A particle in a convex pentagon

The vertices are A(3, 0), B(6, 2), C(3, 6), D(0, 4) and E(0, 2). Bound the lowest eigenvalue λ of the continuum −∇² with hard walls.

Bounds are rounded outwards (lower ones down, upper ones up), and mean energies are rounded up. Gaps and errors come from the printed bounds.

Each side has a linear function d that vanishes on it, and a point's distance from it is d/|∇d|.

side | function | length | value at (5/2, 3) | length/distance
AB | d₁ = 3y + 6 − 2x | √13 | 10 | 13/10
BC | d₂ = 30 − 4x − 3y | 5 | 11 | 25/11
CD | d₃ = 2x + 12 − 3y | √13 | 8 | 13/8
DE | d₄ = x | 2 | 5/2 | 4/5
EA | d₅ = 2x + 3y − 6 | √13 | 8 | 13/8

The area is S = 21, the perimeter P = 17.817, and the last column adds up to Q = 7.6227. As 2d₂ + d₃ + 3d₅ = 54, the inradius is R ≤ 54/(10 + √13 + 3√13) ≤ 2.212. With j = 2.4048255… the first zero of J₀, the classical inequalities for convex regions give:

name | inequality | bound
Hersch | λ ≥ (π/2R)² | 0.5042
Makai | λ ≥ (πP/4S)² | 0.4440
Faber–Krahn | λ ≥ πj²/S | 0.8651
Pólya–Szegő | λ ≤ j²Q/2S | 1.050
Pólya | λ ≤ (πP/2S)² | 1.777

Next, |∇ψ|² = (1/13)(2∂xψ − 3∂yψ)² + (1/13)(3∂xψ + 2∂yψ)². The longest chords in these directions are (18/13)×(2, −3) (between C and (75/13, 24/13)) and (4/3)×(3, 2) (between E and (4, 14/3)). On a chord t×v, the squared derivative along v costs at least π²/t², so λ ≥ π²(13/324 + 9/208) ≥ 0.8230.

Barta's bound is the infimum of −∇²φ/φ for a positive φ. With φ = d₁^0.7 d₂^0.9 d₃^0.8 d₄^0.4 d₅^0.7 that ratio is

2.73/d₁² + 2.25/d₂² + 2.08/d₃² + 0.24/d₄² + 2.73/d₅² + 1.26/(d₁d₂) + 14.56/(d₁d₃) + 1.12/(d₁d₄) − 4.9/(d₁d₅) − 1.44/(d₂d₃) + 2.88/(d₂d₄) + 21.42/(d₂d₅) − 1.28/(d₃d₄) + 5.6/(d₃d₅) − 1.12/(d₄d₅).

Exact Bernstein coefficients on 12 triangles show it to be at least 0.633. At (2.5, 2.9), where d = (9.7, 11.3, 8.3, 2.5, 7.7), it is 0.6347. This bound is below Faber–Krahn's.

Crouzeix–Raviart elements prove λ₂ ≥ 2.10, so Temple's bound is mean − variance/(2.10 − mean). The trial states are d₁d₂d₃d₄d₅ times a polynomial. The mean energy and variance below belong to the polynomial that is best for Temple, and Rayleigh's upper bound has its own.

degree | terms | mean | variance | Temple | Rayleigh | gap/Rayleigh | time
0 | 1 | 1.037 | 0.351 | 0.706 | 1.037 | 32% | 7 ms
1 | 3 | 0.94252 | 0.0687 | 0.8831 | 0.9372 | 5.8% | 8 ms
2 | 6 | 0.9550 | 0.0793 | 0.8857 | 0.9333 | 5.1% | 10 ms
4 | 15 | 1.0315 | 0.131 | 0.9088 | 0.9299 | 2.3% | 20 ms
6 | 28 | 1.0215 | 0.1144 | 0.9154 | 0.9292 | 1.5% | 30 ms
8 | 45 | 1.01011 | 0.09952 | 0.9187 | 0.92894 | 1.1% | 40 ms

Lehmann–Goerisch with 516 quintic finite-element functions gives 0.9288016 ≤ λ ≤ 0.9288021. Measured from the latter, Temple's error at degree 8 is about 73 times Rayleigh's. At E, with 123.7°, ψ grows as r^1.46, but these polynomials as r².